Lower bounds from smaller clusters, for a biexciton with hole masses 5 and 1 and electron mass 10 in a plane

Four point charges move in a continuous plane, with H = Σ pᵢ²/2mᵢ + Σᵢ<ⱼ qᵢqⱼ/rᵢⱼ and ħ = 1. Particles 1 to 4 have charges −1, −1, +1, +1 and masses 10, 10, 5, 1. E is the bottom of the spectrum, at zero total momentum, with identical particles symmetric in space. Labels such as 13 name groups of particles. Bound E by splitting H.

Bounds are rounded outwards (lower ones down, upper ones up). Gaps, and percentages of them, come from the printed numbers.

If H is split into pieces, E is at least the sum of their ground energies. An attraction −g/r with kinetic energy νk²/2, where the momentum k is conjugate to the separation, has the ground energy −2g²/ν. An isolated pair has ν = 1/mᵢ + 1/mⱼ:
attracting pairs | g | ν | energy alone
13, 23 | 1 | 0.3 | −20/3
14, 24 | 1 | 1.1 | −20/11

Drop the repulsions (12, 34) and divide each particle's kinetic energy equally among its attractions. Rounded down, the pairs get ν₁₃ = ν₂₃ = 0.15; ν₁₄ = ν₂₄ = 0.55, so E ≥ −2[2 × 1/0.15 + 2 × 1/0.55] ≥ −33.940. Better, particle 1 gives all to 13; 2 gives all to 23; 3 gives 0.5 to 13 and 0.5 to 23; 4 gives 0.5 to 14 and 0.5 to 24. Then ν₁₃ = ν₂₃ = 0.2; ν₁₄ = ν₂₄ = 0.5, and E ≥ −2[2 × 1/0.2 + 2 × 1/0.5] = −28.000.

At zero total momentum p₁ can be eliminated, and any combination Σcₙpₙ with cⱼ − cᵢ = 1 (and c₁ = 0) is conjugate to the separation of i and j. A semidefinite program picks
k₁₃ = 0.6p₂ + p₃ + 0.39p₄, ν₁₃ = 0.253
k₁₄ = 0.11p₂ + 0.07p₃ + p₄, ν₁₄ = 0.584
k₂₃ = −0.6p₂ + 0.4p₃ − 0.21p₄, ν₂₃ = 0.253
k₂₄ = −0.11p₂ − 0.04p₃ + 0.89p₄, ν₂₄ = 0.584
To three decimals, Σνk² is 0.196p₂² + 0.297p₃² + 1.096p₄² + 0.196p₂·p₃ + 0.196p₂·p₄ + 0.195p₃·p₄, and twice the kinetic energy is 0.2p₂² + 0.3p₃² + 1.1p₄² + 0.2p₂·p₃ + 0.2p₂·p₄ + 0.2p₃·p₄. Unrounded, the latter minus the former is positive semidefinite. So E ≥ −2[2 × 1/0.253 + 2 × 1/0.584] ≥ −22.660.

A triple can also keep part of a repulsion. Each takes a positive part of the kinetic form, which fixes its three ν (rounded here, with their shares of the isolated values; the rest of each is spent in triples that lack that pair). Its energy is at least inf (hφ)/φ for its Hamiltonian h and any φ > 0 (Barta). Here log φ is a polynomial of 255 terms in compactified distances, and Bernstein expansions verify the infimum. With optimized shares:
134 (and likewise 234): potential −0.27/r₁₃ − 0.65/r₁₄ + 0.5/r₃₄, with ν₁₃ = 0.08369 (28%), ν₁₄ = 0.41053 (37%), ν₃₄ = 0.21807 (18%). Its pair 14 alone would have −2.058, and the triple is above −2.0864.
123: potential −0.73/r₁₃ − 0.73/r₂₃ + 0.92/r₁₂, with ν₁₃ = 0.2134 (71%), ν₂₃ = 0.2134 (71%), ν₁₂ = 0.0598 (30%). Its pair 13 alone would have −4.994, and the triple is above −5.2174.
124: potential −0.35/r₁₄ − 0.35/r₂₄ + 0.08/r₁₂, with ν₁₄ = 0.4731 (43%), ν₂₄ = 0.4731 (43%), ν₁₂ = 0.0008 (0.40%). Its pair 14 alone would have −0.5179, and the triple is above −1.3449.
So E ≥ −2 × 2.0864 − 5.2174 − 1.3449 ≥ −10.736.

From above, 200 correlated Gaussians give E ≤ −9.495, in ball arithmetic. Relative to that energy:
pieces | E ≥ | gap | seconds
pairs, equal shares | −33.940 | 257% | –
pairs, tuned shares | −28.000 | 195% | –
pairs, mixed momenta | −22.660 | 139% | 0.02
triples | −10.736 | 13% | 120
Thus −10.736 ≤ E ≤ −9.495, from the row for triples. Triples close 91% of the gap that pairs leave.

The rest is uncertified. The triples' own trial energies add up to −10.551, so up to about 15% of their gap comes from bounding them, and the rest from the splitting. With the repulsions dropped, the best triples would give about −21.5. In the Gaussian state the repulsion is 4.29 (12) and 2.79 (34), or 54% of the pairs' gap of 13.165. Each triple's mean in that state exceeds its bound. The last column is the loss, relative to |E|, of the best splitting without that triple and its copies.
triple | mean | excess, over all copies | loss without it
134 (×2) | −1.6863 | 0.8002 | 29%
123 | −4.9832 | 0.2342 | 57%
124 | −1.1392 | 0.2057 | 1.6%

The relaxations' optimal ⟨1/r⟩, beside the Gaussian state's:
pairs | coupling | pairs' optimum | triples' optimum | Gaussians
12 | +1 | dropped | 3.4 | 4.29
13, 23 | −1 | 15.8 | 9.2 | 9.70
14, 24 | −1 | 6.85 | 4.0 | 3.33
34 | +1 | dropped | 2.0 | 2.79